The Neumann gap of a polyomino of 17 squares

· A B · C D
E F G H I ·
J K L M · ·
· N O · · ·
P Q · · · ·

With ∂ψ/∂n = 0 on the boundary of these 17 unit squares, the continuum −∇² has λ₁ = 0. Bound λ₂. Where does the comparison with a graph lose?

Bounds are rounded outwards (lower ones down, upper ones up). Widths come from the printed bounds.

Let m be the mean of ψ on a square. Over adjacent pairs, Σ(m − m′)² ≤ ∫|∇ψ|², and the variance within the squares is at most ∫|∇ψ|²/π². Adding the variances between and within them gives 1/λ₂ ≤ 1/a + 1/π², where a is the gap of the squares' graph Laplacian.

Dropping AF, JK, KL, LM and NO leaves a tree. Join every pair of squares by its path. By Cauchy–Schwarz, 17/a is at most the largest total length of the paths through one link.

link | smaller side | sizes | each side's summed distances to it | total length
FG | EFJKNPQ | 7, 10 | 13, 18 | 7×10 + 10×13 + 7×18 = 326
GH | CDHIM | 5, 12 | 7, 26 | 5×12 + 12×7 + 5×26 = 274
FK | KNPQ | 4, 13 | 6, 31 | 4×13 + 13×6 + 4×31 = 254
KN | NPQ | 3, 14 | 3, 44 | 3×14 + 14×3 + 3×44 = 216
HI | CDI | 3, 14 | 3, 39 | 3×14 + 14×3 + 3×39 = 201
NQ | PQ | 2, 15 | 1, 58 | 2×15 + 15×1 + 2×58 = 161
CI | CD | 2, 15 | 1, 53 | 2×15 + 15×1 + 2×53 = 151
EF | EJ | 2, 15 | 1, 38 | 2×15 + 15×1 + 2×38 = 121
BG | AB | 2, 15 | 1, 35 | 2×15 + 15×1 + 2×35 = 115
GL | LO | 2, 15 | 1, 35 | 2×15 + 15×1 + 2×35 = 115
PQ | P | 1, 16 | 0, 73 | 16 + 73 = 89
CD | D | 1, 16 | 0, 68 | 16 + 68 = 84
EJ | J | 1, 16 | 0, 53 | 16 + 53 = 69
AB | A | 1, 16 | 0, 50 | 16 + 50 = 66
LO | O | 1, 16 | 0, 50 | 16 + 50 = 66
HM | M | 1, 16 | 0, 44 | 16 + 44 = 60

So a ≥ 17/326 and λ₂ ≥ 0.0518. The full Laplacian has the diagonal (2, 2, 2, 1, 2, 4, 4, 3, 2, 2, 4, 4, 2, 3, 2, 1, 2). With 0.15 taken off it, the pivots are 1.85, 1.31, 1.85, 0.309, 1.85, 2.55, 2.30, 2.42, −0.049, 1.21, 2.34, 3.68, 4.10, 2.31, 1.01, 0.850, 0.0029. Only I's is negative, so a > 0.15 and λ₂ ≥ 0.147. From above, try a bilinear ψ with these corner values:

  ·  −3  −2  −1  20  21  23
 −6  −4  −2   2  14  19  23
 −6  −5  −3   2   8  15   ·
 −7  −7  −6  −2   3   ·   ·
−14 −12  −9  −6   ·   ·   ·
−14 −13 −12   ·   ·   ·   ·

Summed from A to Q, ∫|∇ψ|² = (16 + 60 + 166 + 64 + 16 + 30 + 124 + 576 + 370 + 16 + 52 + 196 + 304 + 124 + 148 + 16 + 52)/6 = 1165/3, ∫ψ² = (280 + 48 + 12400 + 16672 + 1000 + 456 + 64 + 1800 + 7240 + 1414 + 1018 + 280 + 424 + 2662 + 1264 + 6328 + 4786)/36 = 14534/9 and ∫ψ = −2. Without its mean, ψ gives λ₂ ≤ 0.241. On triangles of diameter h, Crouzeix–Raviart elements with Liu's correction, and conforming linear ones, give these lower and upper bounds:

h | edges | lower | upper | width/upper | time
1 | 115 | 0.176 | 0.242 | 27% | 6 ms
1/2 | 434 | 0.191 | 0.217 | 12% | 10 ms
1/4 | 1684 | 0.1980 | 0.2080 | 4.8% | 30 ms
1/8 | 6632 | 0.2008 | 0.2048 | 2.0% | 0.2 s (also bounding λ₃ to λ₆)

Test each step on an accurate normalized trial state, of energy 0.2027 (uncertified). Its Σ(m − m′)² is 0.151, which is 74% of that energy. Its means carry 98.5% of the norm, and their Rayleigh quotient on the graph is 0.153, against a ≈ 0.150. The largest jumps in m are 0.20 at HI, 0.16 at GH, 0.13 at CI and 0.11 at LM.